Building the Kantorovich potential of three dipoles on 8 sites of a square lattice

A finite lattice model has three dipoles, at most one per site. The sites are A (0,0), B (1,0), C (2,0), D (0,1), E (1,1), F (2,1), G (2,2), H (2,3):

  A B C
  D E F
      G
      H

The dipolar pair energy 400/r³ is rounded to w = 400, 141, 50, 36, 18, 15, 13, 9 at squared distances r² = 1, 2, 4, 5, 8, 9, 10, 13. The mean occupations are ρ = A 0.2, B 0.4, C 0.4, D 0.2, E 0.8, F 0.6, G 0.2, H 0.2. A plan is a mixture of configurations (lists of occupied sites) with these means, and V is the least mean repulsion of any plan. No quantum state with these occupations has less.

The pair energies are
    B   C   D   E   F   G   H
A 400  50 400 141  36  18   9
B     400 141 400 141  36  13
C          36 141 400  50  15
D             400  50  36  18
E                 400 141  36
F                     400  50
G                         400

Given any potential u on the sites, call a configuration's repulsion minus its sum of u its net energy. If c is the lowest of the 56 net energies, averaging gives V ≥ c + Σ u_i ρ_i. Start from the Hartree potential Σ_{j≠i} w_ij ρ_j, rounded: u = A 400, B 683, C 543, D 512, E 600, F 644, G 478, H 155. The lowest is BDF, with c = 332 − 683 − 512 − 644 = −1507, so V ≥ −1507 + 1665.8 = 158.8.

If every lowest configuration has at most k dipoles in a set S, but ρ(S) > k, raising u on S by δ gains δ(ρ(S) − k), until a fuller configuration ties. Each step scans many sets for an S with a large gain. It lists the configurations that are lowest, then one that ties with them soonest and its present net energy.
1. S = AEH has ρ = 1.2 but gets none from BDF. ACE has 2 there, at 332 − 400 − 543 − 600 = −1211, so δ = 296/2 = 148. Now u = (548, 683, 543, 512, 748, 644, 478, 303), c = −1507, V ≥ 336.4.
2. S = BCEF has ρ = 2.2 but gets 2 from ACE, BDF. BEF has 3 there, at 941 − 683 − 748 − 644 = −1134, so δ = 373. Now u = (548, 1056, 916, 512, 1121, 1017, 478, 303), c = −2253, V ≥ 411.
3. S = ADEFGH has ρ = 2.2 but gets 2 from ACE, BDF, BEF. AEF has 3 there, at 577 − 548 − 1121 − 1017 = −2109, so δ = 144. Now u = (692, 1056, 916, 656, 1265, 1161, 622, 447), c = −2541, V ≥ 439.8.
4. S = GH has ρ = 0.4 but gets none from ACE, AEF, BDF, BEF. CEG has 1 there, at 332 − 916 − 1265 − 622 = −2471, so δ = 70. Now u = (692, 1056, 916, 656, 1265, 1161, 692, 517), c = −2541, V ≥ 467.8.
5. S = DEH has ρ = 1.2 but gets 1 from ACE, AEF, BDF, BEF, CEG. CEH has 2 there, at 192 − 916 − 1265 − 517 = −2506, so δ = 35. Now u = (692, 1056, 916, 691, 1300, 1161, 692, 552), c = −2576, V ≥ 474.8.

The lowest configurations can now be mixed into ρ, and such a plan attains the bound:
probability | configuration | repulsion | sum of u
0.2 | AEF | 141 + 36 + 400 = 577 | 3153
0.2 | BDF | 141 + 141 + 50 = 332 | 2908
0.2 | BEF | 400 + 141 + 400 = 941 | 3517
0.2 | CEG | 141 + 50 + 141 = 332 | 2908
0.2 | CEH | 141 + 15 + 36 = 192 | 2768
Hence V = 0.2·577 + 0.2·332 + 0.2·941 + 0.2·332 + 0.2·192 = 474.8, which is 357.88 below the mean field, Σ_{i<j} w_ij ρ_i ρ_j = 832.68. Relative to that 357.88, the gap was 88% initially, 39% after step 1, 9.8% after step 3 and 2.0% after step 4.

Other starting points would have given:
trial potential | u, rounded | lowest | V ≥ | gap
zero | 0, 0, 0, 0, 0, 0, 0, 0 | CDH | 69 | 113%
the Fermi–Amaldi potential, 2/3 of Σ_{j≠i} w_ij ρ_j | 267, 455, 362, 341, 400, 429, 319, 104 | BDG | 208.4 | 74%
the potential of ρ less the one unit of charge nearest the site (its own first) | 132, 443, 303, 192, 520, 484, 158, 45 | BDF | 323.2 | 42%